A quantum dot of 17 unit cubes in two layers

Layer 1:
· A B · ·
C D E · ·
F G · · ·
· · · · ·

Layer 2:
· · H I ·
· J K L ·
M N · O P
· Q · · ·

Layers are stacked along z, with x to the right and y up the page. Bound the lowest eigenvalue λ of the continuum −∇² in the union of A to Q, with ψ = 0 on its surface. How much does λ rise when one cube is removed?

Bounds, including those on each rise, are rounded outwards (lower ones down, upper ones up). Gaps and rises come from the printed bounds.

Enlarging the dot lowers λ, so the enclosing 5×4×2 box gives λ ≥ π²(1/25 + 1/16 + 1/4) ≥ 3.479. The ball of the same volume 17, with a radius just under 1.5951, lies lower too (Faber–Krahn), so λ ≥ π²/1.5951² ≥ 3.879. Along a wall-to-wall chord of length ℓ, the kinetic energy is at least π²/ℓ² per unit probability. Summed over the axis-parallel chords through a point, 1/ℓ² is 1/9 + 1/9 + 1/4 = 17/36 in D and J; 1/9 + 1/4 + 1/4 = 11/18 in E, G, K and N; 1/4 + 1/4 + 1/4 = 3/4 in B, F and H; 1/9 + 1/9 + 1 = 11/9 in L; 1/9 + 1/4 + 1 = 49/36 in A, C, I and O; 1/4 + 1/4 + 1 = 3/2 in M; and no less in P and Q. So λ ≥ 17π²/36 ≥ 4.660.

A plane section, which costs at least its own lowest level (certified separately), can replace two of the chords. Each cube then pays for its section and for the chord normal to it.

normal | sections and their lower bounds | a cheapest cube | λ ≥
x | ADGJNQ 4.49; BEHK 4.93; CFM 9.58; ILO 10.96; P 19.73 | D: 4.49 + π²/9 | 5.58
y | CDEJKL 4.49; FGMN 4.93; ABHI 8.58; OP 12.33; Q 19.73 | D: 4.49 + π²/9 | 5.58
z | ABCDEFG 3.68; HIJKLMNOPQ 4.43 | B: 3.68 + π²/4 | 6.14

The inscribed 2×2×1 box ABDE gives λ ≤ 3π²/2 ≤ 14.81. A better trial state mixes the normalized ground states of four boxes, each extended by zero: u₁ on ABDE (2×2×1, level 14.81), u₂ on CDFG (2×2×1, level 14.81), u₃ on DEJK (2×1×2, level 14.81) and u₄ on DGJN (1×2×2, level 14.81). Where they overlap, (∫uᵢuⱼ, ∫∇uᵢ·∇uⱼ) is (0.101, 0.500) for u₁u₂; (0.360, 2.67) for u₁u₃, u₂u₄ and u₃u₄; (0.114, 0.283) for u₁u₄ and u₂u₃. These are rounded to the safe side, and ψ = 9u₁ + 9u₂ + 10u₃ + 10u₄ has ∫ψ² ≥ 621.002 and ∫|∇ψ|² ≤ 7039.3, so λ ≤ 11.34.

Hersch's method gives each shared face its own number p, and adds p∫ψ² over that face to the energy on one side and −p∫ψ² on the other, which changes nothing in total. Each cube then separates into intervals with these Robin coefficients at their ends (∞ at walls), and λ is at least the lowest cube's level. The table gives each interval's two coefficients and its ground state, with rounded constants and coordinates measured within the cube, and adds up the exact levels, each rounded down.

cube | x ends: ground state | y | z | level ≥
A | (∞, −1): x | (−1.7, ∞): sinh(1.55(1−y)) | (∞, ∞): sin(πz) | −2.42 + 9.86 = 7.44
B | (1, ∞): sin(2.03(1−x)) | (−0.8, ∞): sin(0.759(1−y)) | (∞, 0.2): sin(1.69z) | 4.11 + 0.57 + 2.85 = 7.53
C | (∞, −1.9): sinh(1.80x) | (−0.7, ∞): sin(0.921(1−y)) | (∞, ∞): sin(πz) | −3.24 + 0.84 + 9.86 = 7.46
D | (1.9, 0.5): cos(1.32x − 0.96) | (0.7, 1.7): cos(1.37y − 0.47) | (∞, 0.8): sin(1.96z) | 1.75 + 1.86 + 3.83 = 7.44
E | (−0.5, ∞): sin(1.17(1−x)) | (∞, 0.8): sin(1.96y) | (∞, −0.1): sin(1.50z) | 1.35 + 3.83 + 2.26 = 7.44
F | (∞, −1): x | (∞, 0.7): sin(1.92y) | (∞, 0.8): sin(1.96z) | 3.68 + 3.83 = 7.51
G | (1, ∞): sin(2.03(1−x)) | (∞, −0.7): sin(0.921y) | (∞, 0): sin(πz/2) | 4.11 + 0.84 + 2.46 = 7.41
H | (∞, 2.3): sin(2.35x) | (−1, ∞): (1−y) | (−0.2, ∞): sin(1.43(1−z)) | 5.50 + 2.05 = 7.55
I | (−2.3, ∞): sinh(2.25(1−x)) | (0.3, ∞): sin(1.74(1−y)) | (∞, ∞): sin(πz) | −5.06 + 3.03 + 9.86 = 7.83
J | (∞, 0.3): sin(1.74x) | (0.8, ∞): sin(1.96(1−y)) | (−0.8, ∞): sin(0.759(1−z)) | 3.03 + 3.83 + 0.57 = 7.43
K | (−0.3, 1.9): sin(0.813(1−x) + 0.40) | (∞, 1): sin(2.03y) | (0.1, ∞): sin(1.63(1−z)) | 0.66 + 4.11 + 2.66 = 7.43
L | (−1.9, ∞): sinh(1.80(1−x)) | (2.9, −0.3): sin(0.948y + 0.32) | (∞, ∞): sin(πz) | −3.24 + 0.89 + 9.86 = 7.51
M | (∞, −1.8): sinh(1.68x) | (∞, ∞): sin(πy) | (−0.8, ∞): sin(0.759(1−z)) | −2.82 + 9.86 + 0.57 = 7.61
N | (1.8, ∞): sin(2.25(1−x)) | (3.5, −0.8): sinh(0.230y + 0.066) | (0, ∞): cos(πz/2) | 5.04 − 0.06 + 2.46 = 7.44
O | (∞, 3.5): sin(2.52x) | (∞, −2.9): sinh(2.88y) | (∞, ∞): sin(πz) | 6.34 − 8.31 + 9.86 = 7.89
P | (−3.5, ∞): sinh(3.49(1−x)) | (∞, ∞): sin(πy) | (∞, ∞): sin(πz) | −12.21 + 9.86 + 9.86 = 7.51
Q | (∞, ∞): sin(πx) | (∞, −3.5): sinh(3.49y) | (∞, ∞): sin(πz) | 9.86 − 12.21 + 9.86 = 7.51

Hence λ ≥ 7.41, set by G, which beats the planes' 6.14. Subdividing tightens this. Each row below uses the optimal p on its grid for the lower bound, and Rayleigh–Ritz with piecewise triquadratic functions for the upper one. Graded parts grow as 1:3:5 from both ends.

parts per side | numbers p | functions | lower | upper | gap/upper | time
1 | 23 | 47 | 7.47 | 9.33 | 20% | 10 ms
2 equal | 296 | 687 | 8.10 | 9.10 | 11% | 50 ms
4 equal | 2816 | 7007 | 8.52 | 9.01 | 5.4% | 0.6 s
4 graded | 2816 | 7007 | 8.63 | 8.98 | 3.9% | 0.6 s
6 graded | 10008 | 25487 | 8.77 | 8.96 | 2.1% | 6.2 s

Removing a cube can only raise λ. The same method encloses the new level, here for seven of the cubes, favouring the well-occupied ones, beside the (uncertified) probability that each held before. Rises are measured from [8.77, 8.96].

removed | probability | lower | upper | rise
A | 2.7% | 9.25 | 9.59 | 3.2% to 9.4%
D | 26% | 11.17 | 11.48 | 24% to 31%
E | 13% | 9.87 | 10.17 | 10% to 16%
H | 3.8% | 9.08 | 9.41 | 1.3% to 7.3%
J | 12% | 10.72 | 11.03 | 19% to 26%
K | 11% | 9.68 | 9.98 | 8.0% to 14%
N, which cuts off Q | 7.0% | 9.36 | 9.68 | 4.4% to 11%